An infinite buckled honeycomb sheet of SrS, with a cell of 8.5 bohr and model ions

The sheet has two axes of 8.5 bohr at 120°, and each cell holds Sr at (1/3, 2/3, 0.8) and S at (2/3, 1/3, −0.8), given as two fractions of those axes and a height z in bohr. The atoms are clamped model ions, with Z = 2, r_c = 1.95 for Sr, and Z = 6, r_c = 0.8 for S. They repel as point charges, and attract an electron by −Z[erf(2r/r_c + 2) + erf(2r/r_c − 2)]/2r. Electrons, N = 8 per cell, move in all of three-dimensional space with kinetic energy p²/2 and repulsion 1/r (atomic units). Bound the ground-state energy per cell, e, in the limit of large periodic supercells. Then do the same for a second geometry (checkerboard sheet), with N = 8. That sheet has two perpendicular axes of 7.5 bohr, and each cell holds Sr at (0, 0, 0) and S at (1/2, 1/2, 0), given as two fractions of those axes and a height z in bohr.

Bounds are rounded outwards (lower ones down, upper ones up). Gaps, percentages and bounds on energy differences come from the printed numbers.

From below. Replace the repulsion by erf(r/s)/r with s = 1.7, which is smaller and has a positive Fourier transform. Its energy then lies above its tangent at any reference charge (Onsager). Neutralize each ion by Gaussian clouds ∝ exp(−r²/w²), with the charges Sr 2 (w = 3.6); S 6 (w = 1.5). The electrons become independent, and a cloud of charge q adds q erf(r/√(w² + s²))/r to its ion's potential, which makes it short-ranged:

r | 0.5 | 1 | 2 | 3 | 5
Sr | 0.49 | 0.39 | −0.0063 | −0.15 | −0.030
S | 1.2 | −1.8 | −0.64 | −0.12 | −0.0022

The constants per cell are −N/(s√π) = −2.655 for the electrons' self-energy, −7.892 for the clouds', and 0.639 from the leftover repulsions Σqq′ erfc(d/√(w² + w′² + s²))/d between sites at distance d. They come from these pairs, at unrounded d:

pair | d | number per cell | energy
Sr–S | 5.162 | 3 | 0.601
Sr–Sr | 8.500 | 3 | 0.035
Sr–S | 9.945 | 3 | 0.003
others | – | – | 0.0003

Neumann walls can only lower the levels, so cut space at a centred slab of thickness 12. Outside it the potential exceeds −0.028, so nothing there lies below the Fermi level, −0.199. Each screened ion's potential is negative from the walls on, so adding its mirror images lowers the potential inside and makes it periodic. Those bands are certified with 1953 cosine and plane waves, where a Schur complement for the others costs 0.012, and on 100 k-points, where concavity in k costs 0.0097. With both allowances they sum to at least −2.702, and the occupied ones, with all but the farthest waves' part of that complement, are:

band | near k = 0 | sampled range | electrons | energy
1 | −0.702 | −0.702 to −0.699 | 2 | −1.400
2 | −0.209 | −0.239 to −0.209 | 2 | −0.458
3 | −0.206 | −0.226 to −0.206 | 2 | −0.428
4 | −0.206 | −0.207 to −0.199 | 2 | −0.405
The energies total −2.691. Concavity, the farthest waves and rounding take off another 0.011.

From above. Take Bloch orbitals that vanish on the walls (1814 waves, periodic parts frozen around each of 25 k-points). Confining the electric field to the slab can only raise its energy (Thomson), which bounds the electrostatics by an Ewald sum over mirror images, whose cores only repel. The freezing damps exchange at separation r by no more than a factor 1 − (r/20)², and what lies beyond is negative and dropped.

trial state | kinetic | ions and Hartree ≤ | exchange ≤ | e ≤ | time
unpolarized | 3.675 | −11.611 | −2.284 | −10.22 | 10 s

The lower bound depends on the clouds as follows, each with its own s. The sums list the three constants in the order above, and gaps are relative to the trial state's exchange energy.

clouds | s | constants + bands | e ≥ | gap to −10.22, over 2.284 | time
points (w = 0) | 2.3 | −1.962 − 9.812 + 0.010 − 2.109 | −13.88 | 160% | 17 s
Sr 2 (w = 3.6); S 6 (w = 1.5) | 1.7 | −2.655 − 7.892 + 0.639 − 2.702 | −12.61 | 105% | 14 s

At fixed clouds, s trades two losses, measured here in the best trial state: the dropped repulsion erfc(r/s)/r, mirror images included, and the energy of the density's fluctuations about its mean.

s | dropped repulsion | fluctuations | constants + bands | e ≥
0.77 | 0.245 | 3.78 | −5.862 − 9.438 + 0.492 − 0.518 | −15.33
1.2 | 0.593 | 1.89 | −3.761 − 8.765 + 0.546 − 0.997 | −12.98
1.7 | 1.15 | 1.02 | −2.655 − 7.892 + 0.639 − 2.702 | −12.61
2.1 | 1.66 | 0.686 | −2.149 − 7.214 + 0.740 − 4.418 | −13.05
2.5 | 2.20 | 0.484 | −1.805 − 6.593 + 0.863 − 6.136 | −13.68

The walls can also be moved in. The spreads are the electrons' uncertified rms z.

slab | potential outside ≥ | e ≥ (Neumann) | spread | e ≤ (Dirichlet) | spread
8 | −0.18 | −12.72 | 1.53 | −10.07 | 1.41
10 | −0.071 | −12.63 | 1.50 | −10.19 | 1.53
12 | −0.028 | −12.61 | 1.48 | −10.22 | 1.59

So −12.61 ≤ e ≤ −10.22, a gap of 0.299 per electron. Per cell it is 105% of the trial exchange energy and 23% of the upper bound's size. Narrowing the slab to 8 costs 0.11 below and 0.15 above. At s = 1.7 the two losses make up 48.1% and 42.7% of the gap, and the band sum's allowances 0.9%, which leaves 8.3% for the rest.

The second sheet. With s = 1.8 and the clouds Sr 2 (w = 3.3); S 6 (w = 1.4), the pair terms include 0.557 from 4 Sr–S at 5.303, 0.036 from 2 Sr–Sr at 7.500 and 0.002 from 2 Sr–Sr at 10.61. In a slab of 10, the floor outside is −0.029 and the bands fill to −0.193:

band | parity | near k = 0 | sampled range | electrons | energy
1 | even in z | −0.709 | −0.709 to −0.702 | 2 | −1.410
2 | even in z | −0.208 | −0.256 to −0.208 | 2 | −0.483
3 | even in z | −0.207 | −0.248 to −0.202 | 2 | −0.437
4 | odd in z | −0.214 | −0.214 to −0.193 | 2 | −0.406
The energies total −2.736. Concavity, the farthest waves and rounding take off another 0.014.

trial state | kinetic | ions and Hartree ≤ | exchange ≤ | e ≤ | time
unpolarized | 3.785 | −11.672 | −2.345 | −10.23 | 8 s

clouds | s | constants + bands | e ≥ | gap to −10.23, over 2.345 | time
points (w = 0) | 2.3 | −1.962 − 9.812 + 0.010 − 2.121 | −13.89 | 156% | 3 s
Sr 2 (w = 3.3); S 6 (w = 1.4) | 1.8 | −2.508 − 8.042 + 0.596 − 2.750 | −12.71 | 106% | 2 s
Sr 1.1 (w = 3.3) + 0.9 (w = 3.4); S 6 (w = 1.4) | 1.8 | −2.508 − 8.036 + 0.621 − 2.781 | −12.71 | 106% | 2 s

s | dropped repulsion | fluctuations | constants + bands | e ≥
0.81 | 0.283 | 3.46 | −5.572 − 9.971 + 0.402 − 0.387 | −15.53
1.3 | 0.723 | 1.61 | −3.472 − 9.041 + 0.477 − 0.946 | −12.99
1.8 | 1.33 | 0.887 | −2.508 − 8.042 + 0.596 − 2.750 | −12.71
2.2 | 1.89 | 0.598 | −2.052 − 7.300 + 0.724 − 4.565 | −13.20
2.7 | 2.63 | 0.392 | −1.672 − 6.485 + 0.930 − 6.806 | −14.04

slab | potential outside ≥ | e ≥ (Neumann) | spread | e ≤ (Dirichlet) | spread
6 | −0.32 | −13.30 | some at the floor | −9.79 | 1.11
8 | −0.091 | −12.76 | 1.32 | −10.15 | 1.28
10 | −0.029 | −12.71 | 1.29 | −10.23 | 1.38

So −12.71 ≤ e ≤ −10.23, a gap of 0.310 per electron. Per formula unit, the second energy minus the first lies between −2.49 and 2.38, though the upper bounds alone differ by −0.01.